Young-diagram inequalities for the SU(4) branched chain

For each n ∈ ℤ, the sites aₙ, bₙ and cₙ have four states (colours), P swaps two sites, and

H = Σₙ [4 [P(aₙ, cₙ) + P(cₙ, aₙ₊₁)] + P(aₙ, bₙ)].

Bound the ground-state energy per cell, e, in exact rationals.

Bounds and percentage ranges are rounded outwards (lower ends down, upper ends up), but values after ≈ are rounded to the nearest. The gap and percentages come from the printed bounds.

Averaged over n, let x = ⟨P(aₙ, cₙ) + P(cₙ, aₙ₊₁)⟩/2 and y = ⟨P(aₙ, bₙ)⟩, so that e = 8x + y. A block here is two groups of sites, with one coupling inside each and one between them. The sum P(A) of all swaps in a group equals Σ(column − row) over the boxes of its Young diagram, which has at most four rows and is written by row lengths. The swaps across are P(A; B) = P(A ∪ B) − P(A) − P(B), and α⊗β → γ gives the diagrams of A, B and A ∪ B. A block's lowest level, averaged over its images under the lattice's symmetries, is a linear inequality on the means, and a linear program combines these.

Single bonds give x ≥ −1 and y ≥ −1, so e ≥ −8 − 1 = −9. Such blocks of three, four, five or six gain nothing in x and y alone.

Bring in the uncoupled p = ⟨P(aₙ, aₙ₊₁)⟩, which must cancel in the end:
- P(a₁, c₁, b₂, c₂, a₃; a₂) is least for [221]⊗[1] → [2211], at −5 + 2 = −3, tied with [311]⊗[1] → [3111], so 2x + y + 2p ≥ −3.
- 2P(a₁, a₂; c₁) − P(a₁, a₂) is least for [11]⊗[1] → [111], at 2(−3 + 1) − (−1) = −3, tied with [2]⊗[1] → [21], so 4x − p ≥ −3.
Then e = (4/5)(2x + y + 2p) + (8/5)(4x − p) + (1/5)y ≥ −12/5 − 24/5 − 1/5 = −37/5 = −7.4. An optimal point is x = −4/5, y = −1, p = −1/5.

All two-group blocks of up to six among seven consecutive sites (ordered a₁, b₁, c₁, a₂, …), with 13 unknowns, give e ≥ −81/11 ≈ −7.3636 from 4 inequalities, a separate certificate that is not printed. The uncoupled p was picked with hindsight, by trying subsets of the means in this program's certificate.

From above, take products of antisymmetrized blocks. A swap is −1 inside one, and between blocks its mean is the chance of equal colours. Periods of 1, 2, 3 and 4 cells were searched.
- Single sites, repeated every cell: give colour 1 to a₁ and colour 2 to b₁, c₁. Then x = 0 and y = 0, so e ≤ 0.
- Pairs, repeated every two cells: antisymmetrize c₁a₂ in colours {1, 2} and c₂a₃ in colours {3, 4}; give colour 1 to b₁ and colour 3 to b₂. Then x = (−2×1 + 2×0)/4 = −1/2 and y = 0, so e ≤ −4.
- Up to four sites, repeated every two cells: antisymmetrize c₁a₂c₂a₃ in a singlet; give colour 1 to b₁, b₂. Then x = (−3×1 + 1/4)/4 = −11/16 and y = 1/4, so e ≤ −21/4 = −5.25.

Numerically, weighted clusters of 8 sites certify e ≥ −7.153 (1 s for the best cluster tried), and a matrix-product state of bond dimension 32 certifies e ≤ −6.628 (11 s). The gap between the rational bounds −81/11 (from all two-group blocks) and −21/4 is 2.11, about 24% of the best upper bound's depth below the infinite-temperature energy of 2.25. By the numerical bounds, the rational lower bound's own error is 9 to 35% of that gap.

The matrix-product state has x = −0.781, y = −0.379 and p = −0.213 (uncertified).